Frustrated array of π junctions on the square lattice with diagonals: moment bootstrap

On the infinite square lattice with diagonals (both diagonals of every square are bonds), each site has a phase θ and an integer charge n = −i∂/∂θ. A site has 4 side bonds and 4 diagonal bonds. With θ_ij = θ_i − θ_j,
H = ½ Σ n_i² + (2/3) Σ_side cos θ_ij + (2/3) Σ_diagonal cos θ_ij.
Bound the ground-state energy per site, e.

Bounds and proved ranges are rounded outwards (lower ends down, upper ends up). Gaps come from the rounded bounds.

A first lower bound is an uncertainty relation. Let C + iS = −(2/3) Σ_side exp i(θ − θ_j) − (2/3) Σ_diagonal exp i(θ − θ_j) around a site, so that C² + S² ≤ 256/9. For A = n − i(0.3)S, A†A ≥ 0 reads n² ≥ 0.3C − 0.09S². A site's energy is at least ½n² − ½C ≥ 0.045C² − 0.35C − 1.28, so e ≥ −1.961.

Trial states give the upper bounds −0.583 from a mean-field product with |⟨exp iθ⟩| = 0.83; −0.597 from a product of clusters of 4 sites.

The bootstrap works with the moments of a large periodic lattice's ground state, which stays a ground state when averaged over the space group, complex conjugation, the global phase and (θ, n) → (−θ, −n). Let 1 be a neighbour of site 0 across a side bond and 2 be a neighbour across a diagonal bond, with a prime for another such neighbour, and average over the choices. Products are Weyl-ordered. Then
e = ½⟨n²⟩ + (4/3)⟨cos(θ₀ − θ₁)⟩ + (4/3)⟨cos(θ₀ − θ₂)⟩.
Minimizing this under constraints that the ground state obeys gives a lower bound. For any operators O, the matrix ⟨O†O′⟩ is positive (positivity), and ⟨[H, O]⟩ = 0 (stationarity). As no O can lower the energy, the matrix G(O, O′) = ½⟨O†[H, O′] + O′†[H, O]⟩ is positive too (stability). For example,
⟨[H, n₀ exp i(θ₀ − θ₁)]⟩ = 1/3 + ⟨cos(θ₁ − θ₁′)⟩ + (4/3)⟨cos(θ₁ − θ₂)⟩ − ⟨n₀n₁ cos(θ₀ − θ₁)⟩ + ⟨n₀² cos(θ₀ − θ₁)⟩ − (1/3)⟨cos(2θ₀ − 2θ₁)⟩ − ⟨cos(2θ₀ − θ₁ − θ₁′)⟩ − (4/3)⟨cos(2θ₀ − θ₁ − θ₂)⟩ = 0
⟨[H, n₀ exp i(θ₀ − θ₂)]⟩ = 1/3 + (4/3)⟨cos(θ₁ − θ₂)⟩ + ⟨cos(θ₂ − θ₂′)⟩ − ⟨n₀n₂ cos(θ₀ − θ₂)⟩ + ⟨n₀² cos(θ₀ − θ₂)⟩ − (1/3)⟨cos(2θ₀ − 2θ₂)⟩ − (4/3)⟨cos(2θ₀ − θ₁ − θ₂)⟩ − ⟨cos(2θ₀ − θ₂ − θ₂′)⟩ = 0
G(n, n) = −(4/3)⟨cos(θ₀ − θ₁)⟩ − (4/3)⟨cos(θ₀ − θ₂)⟩
G(exp(iθ), exp(iθ)) = 1/2
G(n exp(iθ), n exp(iθ)) = 1/8 + (3/2)⟨n²⟩ − (4/3)⟨cos(θ₀ − θ₁)⟩ − (4/3)⟨cos(θ₀ − θ₂)⟩
G(exp(iθ), n exp(iθ)) = 1/4 + ⟨n²⟩

The first rung is positivity for the operators 1, n₀, and n_j and exp ±iθ_0j for the 8 neighbours j of site 0. Later rungs add stationarity and stability, which grow with the moments in use, and these groups of operators (not counting any that the first rung has):
phases (25 operators): exp iθ within two steps
doubles (16 operators): exp 2iθ_ij on bonds at site 0
kicks (50 operators): exp iθ_i times 1, n_i, n_j or exp iθ_ij on the same bonds
currents (32 operators): n_i exp ±iθ_ij there
Each dual certificate is checked in interval arithmetic. Its residual is controlled by a priori bounds from ⟨n²⟩ ≤ 5.4, which holds because e is at most the energy of n = 0.

Each row keeps the earlier constraints. Where there was a choice, the first column shows the gap that each candidate would leave, and the best was taken. Gaps to −0.597 are relative to the best trial state's gain over the state n = 0, which is 0.597.
gap if added | added | moments | largest matrix | e ≥ | gap | seconds (other candidates excluded)
– | first rung | 19 | 26 | −0.776 | 30% | 0.02
phases 30%, doubles 23%, kicks 17%, currents 17%, stationarity 30%, stability 30% | kicks | 68 | 50 | −0.698 | 17% | 0.05
phases 15%, doubles 17%, currents 17%, stationarity 17%, stability 17% | phases | 98 | 66 | −0.684 | 15% | 0.08
doubles 15%, currents 15%, stationarity 14%, stability 15% | stationarity | 98 | 66 | −0.683 | 14% | 0.1
doubles 14%, currents 14%, stability 14% | stability | 579 | 66 | −0.680 | 14% | 1
doubles 14%, currents 13% | currents | 579 | 66 | −0.672 | 13% | 2
– | doubles | 724 | 74 | −0.671 | 12% | 2
The last rung has 87 stationarity equations. Its gap is 14% without stability, 14% without currents, 14% without kicks, 14% without phases, 13% without stationarity and 13% without doubles.

Some optimal moments of the first and last rungs follow. They are uncertified, and quantities at an optimum use their unrounded values. Extremizing a moment on the last rung, with the energy held below the best trial state's, proves a range for it. A dash marks a first-rung moment that isn't in e.
moment | first rung | last rung | proved range
⟨n²⟩ | 0.42 | 0.59 | 0.43 to 0.77
⟨cos(θ₀ − θ₁)⟩ | −0.05 | −0.03 | −0.12 to 0.02
⟨cos(θ₀ − θ₂)⟩ | −0.69 | −0.69 | −0.74 to −0.50
⟨n₀n₁⟩ | – | −0.004 | −0.18 to 0.17
⟨cos(2θ₀ − 2θ₁)⟩ | – | 0.21 | −0.33 to 0.33
At the last optimum, G(exp(iθ), n exp(iθ))² ≤ G(exp(iθ), exp(iθ)) G(n exp(iθ), n exp(iθ)) reads 0.837² ≤ 0.500 × 1.97. In all, −0.671 ≤ e ≤ −0.597. Fitted to the last rung's moments, the operator A ≈ n₀ + 0.23i Σ_side sin θ_0j + 0.43i Σ_diagonal sin θ_0j − 0.019i Σ_side sin 2θ_0j + 0.05i Σ_diagonal sin 2θ_0j has ⟨A†A⟩ = 0.0048 before rounding, against 0.59 for its first term alone, so its square is a nearly tight constraint.

With kicks, phases, stationarity, stability and currents added, at other Josephson couplings:
factor | e ≥ | trial state's e | ⟨n²⟩
1/4 | −0.064 | −0.020 | 0.03 to 0.33
1/2 | −0.231 | −0.169 | 0.16 to 0.56
2 | −1.70 | −1.59 | 0.76 to 1.08
4 | −3.93 | −3.78 | 1.21 to 1.54